Seven quantum particles joined as a network of 7 bonds: bounds from springs

Seven distinguishable particles of mass 1 move in the two-dimensional continuum at zero total momentum. They are bonded along 13, 16, 23, 34, 47, 56, 67, and H = Σpᵢ²/2mᵢ + Σ_bonds v(r), with ħ = 1. Bound the ground-state energy E for v = √r and v = r^(3/2).

Bounds are rounded outwards (lower ones down, upper ones up), and the constants in their formulas in the safe direction. Percentages come from the printed numbers.

If the kinetic energy is at least Σap², with each p conjugate to its bond, then E is at least the sum of the lowest levels e(a) of ap² + v. The naive split divides each particle's 1/2m equally among its bonds. Any springs kr²/2 on the bonds give a split that wastes nothing: if their ground state has ⟨r²⟩ = D on a bond, then a = kD²/2 and p = Σₗ⟨rₗ·r⟩pₗ/⟨r²⟩ (optimized Hall–Post). In the tables D, a and e are rounded down in turn, and sums count each bond of a row. For k = 1 the normal modes' z = ω² solve (z − 1)(z² − 6z + 7)(z³ − 7z² + 13z − 5) = 0, and are 0.519, 1, 1.59, 2.31, 4.17, 4.41, so Σω = ΣD ≈ 8.643.
bonds | naive a | D | a
13, 16 | 1/4 + 1/6 = 5/12 | 1.189679 | 0.707668
23, 56 | 1/2 + 1/6 = 2/3 | 1.325817 | 0.878895
34, 67 | 1/6 + 1/4 = 5/12 | 1.193592 | 0.712330
47 | 1/4 + 1/4 = 1/2 | 1.224696 | 0.749940

For v = √r, scaling gives e(a) ≥ 1.51575 a^(1/5). The best springs obey k ∝ 1/D^(3/4), solved by iteration (0.05 s) and rounded.
bond | naive e | e at k = 1 | tuned k | D | a | e
13 (×2) | 1.272 | 1.41446 | 1 | 1.19266 | 0.71121 | 1.41588
23 (×2) | 1.397 | 1.47711 | 0.89 | 1.39998 | 0.87217 | 1.47484
34 (×2) | 1.272 | 1.41632 | 1 | 1.19755 | 0.71706 | 1.41820
47 | 1.319 | 1.43097 | 0.97 | 1.23935 | 0.74495 | 1.42906
Summing over bonds gives E ≥ 9.201 (naive), 10.04675 (k = 1) and 10.04690 (tuned k). Parabolas α + 0.266 kr²/2 that touch v lie above it, so envelope theory gives Σα + Σω ≤ 6.562 + 8.475 × √0.266, and E ≤ 10.933. A Gaussian with variances sD has ⟨H⟩ ≤ 2.1187/s + 7.9904 s^(1/4), so E ≤ 10.107 at s = 1.05. Write it as exp(−ρ²/4s). Any function of this hyperradius ρ sees at most −0.70624∇² + 4.3617 √ρ in 12 dimensions, the operator that reproduces those terms, so E ≤ 10.093.
Thus 10.04690 ≤ E ≤ 10.093. Relative to the best upper bound, the three splits fall short by 8.8%, 0.46% and 0.46%, and the envelope misses by 8.3%. Tuning the springs closes under 1% of the gap left at k = 1.

For v = r^(3/2), scaling gives e(a) ≥ 1.88446 a^(3/7). The best springs obey k ∝ 1/D^(1/4), solved by iteration (0.05 s) and rounded.
bond | naive e | e at k = 1 | tuned k | D | a | e
13 (×2) | 1.294 | 1.624905 | 1 | 1.190498 | 0.708642 | 1.625863
23 (×2) | 1.583 | 1.783035 | 0.97 | 1.344831 | 0.877156 | 1.781522
34 (×2) | 1.294 | 1.629484 | 1 | 1.194751 | 0.713714 | 1.630840
47 | 1.400 | 1.665815 | 0.99 | 1.229506 | 0.748284 | 1.664237
Summing over bonds gives E ≥ 9.742 (naive), 11.740663 (k = 1) and 11.740687 (tuned k). Parabolas α + 1.51 kr²/2 that touch v lie above it, so envelope theory gives Σα + Σω ≤ 1.770 + 8.597 × √1.51, and E ≤ 12.335. A Gaussian with variances sD has ⟨H⟩ ≤ 2.14918/s + 12.7213 s^(3/4), so E ≤ 11.7530 at s = 0.427. Functions of its hyperradius see at most −0.716394∇² + 2.00370 ρ^(3/2) in 12 dimensions, so E ≤ 11.7499.
Thus 11.740687 ≤ E ≤ 11.7499. Relative to the best upper bound, the three splits fall short by 17%, 0.079% and 0.078%, and the envelope misses by 5.0%. Tuning the springs closes under 1% of the gap left at k = 1.